Electron capture from Li²⁺ (n = 4) into N⁶⁺ (n = 8)

An electron in ℝ³ has H = −½Δ − 7/r_A − 3/r_B in atomic units, with A and B fixed R apart. In ξ = (r_A+r_B)/R and η = (r_B−r_A)/R, the level 11nσ of NLi⁹⁺ has axial angular momentum m = 0, no node in ξ and 10 nodes in η, and 12oσ has one more in η (the names are those of the united atom). How close do their energies E come for 30 ≤ R ≤ 50?

Bounds are rounded outwards (lower ones down, upper ones up). Percentages and the tables' bounds on the gap come from the printed numbers.

A's n = 8 parabolic state with n₁ = 0, n₂ = 7 has E ≈ −49/128 − 3/R − 36/R² − 3168/(7R³), and B's n = 4 state with n₂ = 3 has E ≈ −9/32 − 7/R − 42/R² − 728/(3R³). To order 1/R these uncertified curves meet at 4/(13/128) = 39.4, and with all their terms at 39.6. Their combinations have 7 + 3 = 10 or 11 nodes in η.

With E = −2p²/R², 2r_Ar_B(H−E) is the sum of X = −∂(ξ²−1)∂ + p²(ξ²−1) − 10Rξ on ξ > 1 and Y = −∂(1−η²)∂ + p²(1−η²) − 4Rη on |η| < 1. Both levels use X's lowest eigenvalue α, with Y's eleventh or twelfth β. Those never coincide, so 11nσ and 12oσ can't cross. As α + β grows with p and vanishes at a level, the level is above a trial energy exactly when α + β > 0 there. On Laguerre and Legendre series, X and Y are diagonal plus a sum of squares. Dropping the squares beyond a cut gives exact floors under α and β, and zeroing the coefficients beyond it gives ceilings.
At R = 38.9 and p = 19.4, 11nσ has α ≤ −360.5 and β ≤ 360.1, so α + β ≤ −0.4, and 12oσ has α ≥ −360.6 and β ≥ 361.1, so α + β ≥ 0.5. In Y, 376.4(1−η²) − 155.6η crests at η = −0.21 with the value 392.5, 32.4 above 11nσ's β ≈ 360.1, so the electron has to tunnel from B to A.

At 38.9, cuts at N Laguerre and L Legendre terms give:
N | L | 11nσ | 12oσ | apart by at least | time
2 | 19 | [−0.759, −0.496] | [−0.733, −0.460] | overlap | 20 ms
2 | 21 | [−0.699, −0.496] | [−0.620, −0.478] | overlap | 20 ms
2 | 24 | [−0.521, −0.497] | [−0.515, −0.494] | overlap | 20 ms
3 | 27 | [−0.49876, −0.49832] | [−0.49618, −0.49595] | 0.00214 | 20 ms
3 | 30 | [−0.49845, −0.49838] | [−0.49606, −0.49598] | 0.00232 | 40 ms
4 | 30 | [−0.49840, −0.49839] | [−0.49600, −0.49599] | 0.00239 | 40 ms

From 30 to 50 the two trade places. The last column has each one's probability (uncertified) of being on B's side of the crest in Y's potential.
R | 11nσ | 12oσ | gap ≤ | on B
30 | [−0.586, −0.585] | [−0.547, −0.546] | 0.040 | 0.73, 0.31
36 | [−0.5202, −0.5201] | [−0.5117, −0.5116] | 0.0086 | 0.80, 0.20
38 | [−0.5043, −0.5042] | [−0.5010, −0.5009] | 0.0034 | 0.64, 0.36
38.9 | [−0.498392, −0.498391] | [−0.495991, −0.495990] | 0.00241 | 0.29, 0.71
40 | [−0.4930, −0.4929] | [−0.4893, −0.4892] | 0.0038 | 0.04, 0.96
42 | [−0.4850, −0.4849] | [−0.4775, −0.4774] | 0.0076 | <0.01, >0.99
50 | [−0.463, −0.462] | [−0.442, −0.441] | 0.022 | <0.01, >0.99

A table says nothing between its rows, but the product RE falls as R grows, by the virial theorem. So on a stretch [x, y] the gap is at least (y × 12oσ's floor at y − x × 11nσ's ceiling at x)/y. For instance,
on [47.8, 50], (47.8×0.467 − 50×0.442)/50 ≥ 0.00445;
on [46, 47.8], (46×0.472 − 47.8×0.45)/47.8 ≥ 0.00422;
on [44.6, 46], (44.6×0.476 − 46×0.458)/46 ≥ 0.00351;
on [38.97, 39.07], (38.97×0.49799 − 39.07×0.495)/39.07 ≥ 0.00171;
on [38.87, 38.97], (38.87×0.49856 − 38.97×0.49559)/38.97 ≥ 0.00169;
on [38.77, 38.87], (38.77×0.49915 − 38.87×0.49617)/38.87 ≥ 0.00169;
on [30.2, 32.9], (30.2×0.583 − 32.9×0.53)/32.9 ≥ 0.00515;
on [30, 30.2], (30×0.585 − 30.2×0.546)/30.2 ≥ 0.0351.
35 stretches prove a gap of at least 0.00150, 66 stretches (2.1 s) prove 0.00220, and 136 stretches (4.2 s) prove 0.00236. So the least gap is in [0.00236, 0.00241], which fixes it to 2.1%; its top end is 0.86% of Li²⁺'s n = 4 binding energy.

The slopes of the two series differ by 4/R² + 12/R³ − 630/R⁴ = 0.00257 at R = 38.9. With that, Landau–Zener theory (no bound) gives even odds of capture in one passage at the radial speed π(0.00241)²/(2 ln 2 × 0.00257) = 0.0051.